Ising model on the bcc lattice, with J₁, J₂, J₅ and J₆

The infinite bcc lattice consists of the integer points (x, y, z) with all three coordinates even or all odd, with metric R² = x² + y² + z². Each site has a spin σ = ±1, and H = Σ J σᵢσⱼ, counting each pair once, with couplings labelled by symmetry class.

class | R² | example | pairs per site
1 | 3 | (0,0,0) to (1,1,1) | 4
2 | 4 | (0,0,0) to (2,0,0) | 3
5 | 12 | (0,0,0) to (2,2,2) | 4
6 | 16 | (0,0,0) to (4,0,0) | 3

Bound the ground-state energy per site, E₀, for (J₁, J₂, J₅, J₆) = (−4, 3, −1, −1), (12, −4, 10, −9) and (−2, 1, 1, 1).

With spatial averages C = ⟨σᵢσⱼ⟩, the energy per site is E = 4J₁C₁ + 3J₂C₂ + 4J₅C₅ + 3J₆C₆. An inequality that holds in every state of a small cluster can be averaged over all the cluster's symmetry images. That makes it a linear constraint on these moments in any configuration, periodic or not. Below, a, b, c, … are the values on a cluster's sites, in order, and brackets give the classes of their pairs. Each step adds a constraint that the last optimum violates, and minimizes E again. The steps were picked from a wider search, with the final certificate known.

For (−4, 3, −1, −1), E = −16C₁ + 9C₂ − 4C₅ − 3C₆. Term by term, E ≥ −32 at the moments (C₁, C₂, C₅, C₆) = (1, −1, 1, 1).
On the triangle a (0,0,0), b (2,0,0), c (1,1,1) [ac, bc in class 1; ab in 2], ⟨(a+b−c)²⟩ = 3 − 4C₁ + 2C₂ ≥ 1, as the sum is odd, so L₁ = 1 − 2C₁ + C₂ ≥ 0. It was −2 at the last optimum; now linear programming gives E ≥ −16 at (0, −1, 1, 1).
On the tetrahedron a (2,2,0), b (0,0,2), c (0,0,0), d (2,0,0) [bc, cd, da in 2; ab in 5], one of a = b, b ≠ c, c ≠ d, d ≠ a must fail. Their failure rates obey (1 − C₅)/2 + 3(1 + C₂)/2 ≥ 1, or L₂ = 2 + 3C₂ − C₅ ≥ 0. It was −2; now E ≥ −46/3 at (1/3, −1/3, 1, 1).
On a (3,1,−1), b (0,0,0), c (2,0,0), d (0,2,0), e (1,−1,1), f (1,1,1) [ac, be, bf, ce, cf, df in 1; bc, bd, ef in 2; af, cd in a further class 3, with R² = 8; ab, ad, de in a further class 4, with R² = 11; ae in 5], ⟨(a+b+c+d−2e−f)²⟩ = 9 − 12C₁ + 8C₂ − 4C₅ ≥ 1, so L₃ = 2 − 3C₁ + 2C₂ − C₅ ≥ 0. It was −2/3; now E ≥ −14 at (1, 1, 1, 1).
The certificate is E + 14 = 5L₁ + 2L₃ + 2(1 − C₅) + 3(1 − C₆), in which no term is negative. From above, a search of periodic cells suggests σ = +1 everywhere. Per cell 0 of 4, 0 of 3, 0 of 4 and 0 of 3 pairs are antiparallel, which matches the optimum, so E₀ = −14.
Relative to the ordering energy (a uniformly random configuration’s energy minus this one’s), 14, the gap went 129%, 14%, 9.5%, 0, and dropping one constraint reopens it to 7.1% (L₁) or 9.5% (L₃). For general couplings the multipliers are −8J₁ − 9J₂ on L₁, 4J₁ + 6J₂ on L₃, −4J₁ − 6J₂ − 4J₅ on (1 − C₅) and −3J₆ on (1 − C₆). Varying J₅ alone, the proof holds for J₅ ≤ −1/2.

For (12, −4, 10, −9), E = 48C₁ − 12C₂ + 40C₅ − 27C₆. With L₁ to L₃, E ≥ −127 at (−1, 1, −1, 1).
On (0,0,0), (1,1,1), (2,2,2) [ab, bc in 1; ac in 5], (a+b+c)² ≥ 1 gives L₄ = 1 + 2C₁ + C₅ ≥ 0. It was −2; now E ≥ −79 at (0, 1, −1, 1).
On the tetrahedron a (2,2,0), b (2,0,0), c (0,0,0), d (0,0,2) [ab, bc, cd in 2; da in 5], one of a = b, b = c, c = d, d ≠ a must fail. Their failure rates obey 3(1 − C₂)/2 + (1 + C₅)/2 ≥ 1, or L₅ = 2 − 3C₂ + C₅ ≥ 0. It was −2; now E ≥ −71 at (0, 1/3, −1, 1).
The certificate is E + 71 = 24L₄ + 4L₅ + 12(1 + C₅) + 27(1 − C₆). Take σ = −1 only where z ≡ 0, 1 mod 4 (4-site cell, B11 order). Per cell 8 of 16, 4 of 12, 16 of 16 and 0 of 12 pairs are antiparallel, which matches the optimum, so E₀ = −71.
Relative to the ordering energy, 71, the gap went 79%, 11%, 0, and dropping one constraint reopens it to 68% (L₄) or 11% (L₅). As C₁ = (1/2)L₄ − (1/2)(1 + C₅), any configuration within ε of E₀ has −(1/24)ε ≤ C₁ ≤ (1/48)ε.

For (−2, 1, 1, 1), E = −8C₁ + 3C₂ + 4C₅ + 3C₆. With L₁ to L₅, E ≥ −34/3 at (2/3, 1/3, −1, −1).
On the sites of L₄, (a−b+c)² ≥ 1 gives L₆ = 1 − 2C₁ + C₅ ≥ 0. It was −4/3; now E ≥ −10 at (0, −1, −1, −1).
On (−2,0,0), (0,0,0), (2,0,0) [ab, bc in 2; ac in 6], (a+b+c)² ≥ 1 gives L₇ = 1 + 2C₂ + C₆ ≥ 0. It was −2; now E ≥ −7 at (1/2, 0, 0, −1).
On a (0,0,−2), b (2,0,−2), c (−1,−1,−1), d (1,−1,−1), e (−1,1,−1), f (1,1,−1), g (0,−2,0), k (2,−2,0), l (0,0,0), m (2,0,0), o (0,2,0), p (2,2,0), r (−1,−1,1), s (1,−1,1), t (−1,1,1), u (1,1,1), v (0,0,2), w (2,0,2), add these lines, whose means follow the arrows:
  −(bd + bf + dk + fp + ks + pu + sw + uw) − 2(dm + fm + ms + mu) − 4(ac + ad + ae + af + cg + dg + eo + fo + gr + gs + ot + ou + rv + sv + tv + uv) − 6(cl + dl + el + fl + lr + ls + lt + lu) → −128C₁
  9(al + gl + lo + lv) + 2(cd + ce + cr + df + ds + ef + et + fu + rs + rt + su + tu) + bm + km + mp + mw → 64C₂
  ak + ap + bg + bo + gw + kv + ow + pv → 8C₅
  6(av + go) + 2(bw + kp) → 16C₆
  cf + cs + de + dr + eu + ft + ru + st − (am + bl + gm + kl + lp + lw + mo + mv) → 0, in class 3
  2(cm + em + mr + mt) + bc + be + ck + ep + kr + pt + rw + tw − (ar + as + at + au + co + cv + do + dv + eg + ev + fg + fv + gt + gu + or + os) → 0, in class 4
Over 2¹⁸ states the least sum is −56, so L₈ = 7 − 16C₁ + 8C₂ + C₅ + 2C₆ ≥ 0. It was −3, but (2/7, 0, −3/7, −1) still reaches −7.
On (−2,0,0), (2,0,0), (0,2,2) [ac, bc in 5; ab in 6], (a+b+c)² ≥ 1 gives L₉ = 1 + 2C₅ + C₆ ≥ 0. It was −6/7; now E ≥ −47/8 at (1/2, 3/8, 0, −1).
On a (0,−2,0), b (−2,0,0), c (0,0,0), d (2,0,0), e (0,2,0), f (0,−2,2), g (−2,0,2), k (2,0,2), l (0,2,2), add:
  −2(ac + bc + cd + ce) → −8C₂
  ag + ak + bf + bl + df + dl + eg + ek → 8C₅
  2(ae + bd) + fl + gk → 6C₆
  ab + ad + be + de − (cf + cg + ck + cl) → 0, in class 3
Over 2⁹ states the least sum is −6, so L₁₀ = 3 − 4C₂ + 4C₅ + 3C₆ ≥ 0. It was −3/2; now E ≥ −11/2 at (2/5, 1/10, −1/5, −3/5).
The certificate is E + 11/2 = (1/2)L₈ + (5/4)L₉ + (1/4)L₁₀. Take σ = −1 only at (0,0,−2), (1,1,−1), (−2,0,0), (0,0,0), (0,2,0), (2,2,0), (−1,1,1), (1,1,1), (1,3,1), (3,3,1), (−2,0,2), (0,2,2), (2,2,2), (3,1,3), (−1,3,3), (1,3,3), with periods (4,4,0), (4,0,4), (0,4,4) (32-site cell). Per cell 44 of 128, 48 of 96, 64 of 128 and 96 of 96 pairs are antiparallel, and the moments are (5/16, 0, 0, −1), so E₀ = −11/2.
Relative to the ordering energy, 11/2, the gap went 106%, 82%, 27%, 27%, 6.8%, 0, and dropping one constraint reopens it to 27% (L₈), 15% (L₉) or 6.8% (L₁₀). The simpler choice of σ = −1 only where x + y − z ≡ 0, 1, 2, 3 mod 8 (8-site cell) has moments (1/4, 0, 0, −1), so the certificate's nonzero term is L₈ = 1, and it lies (1/2)·1 = 1/2 above the lower bound.

The searches whose results were kept took 2 s.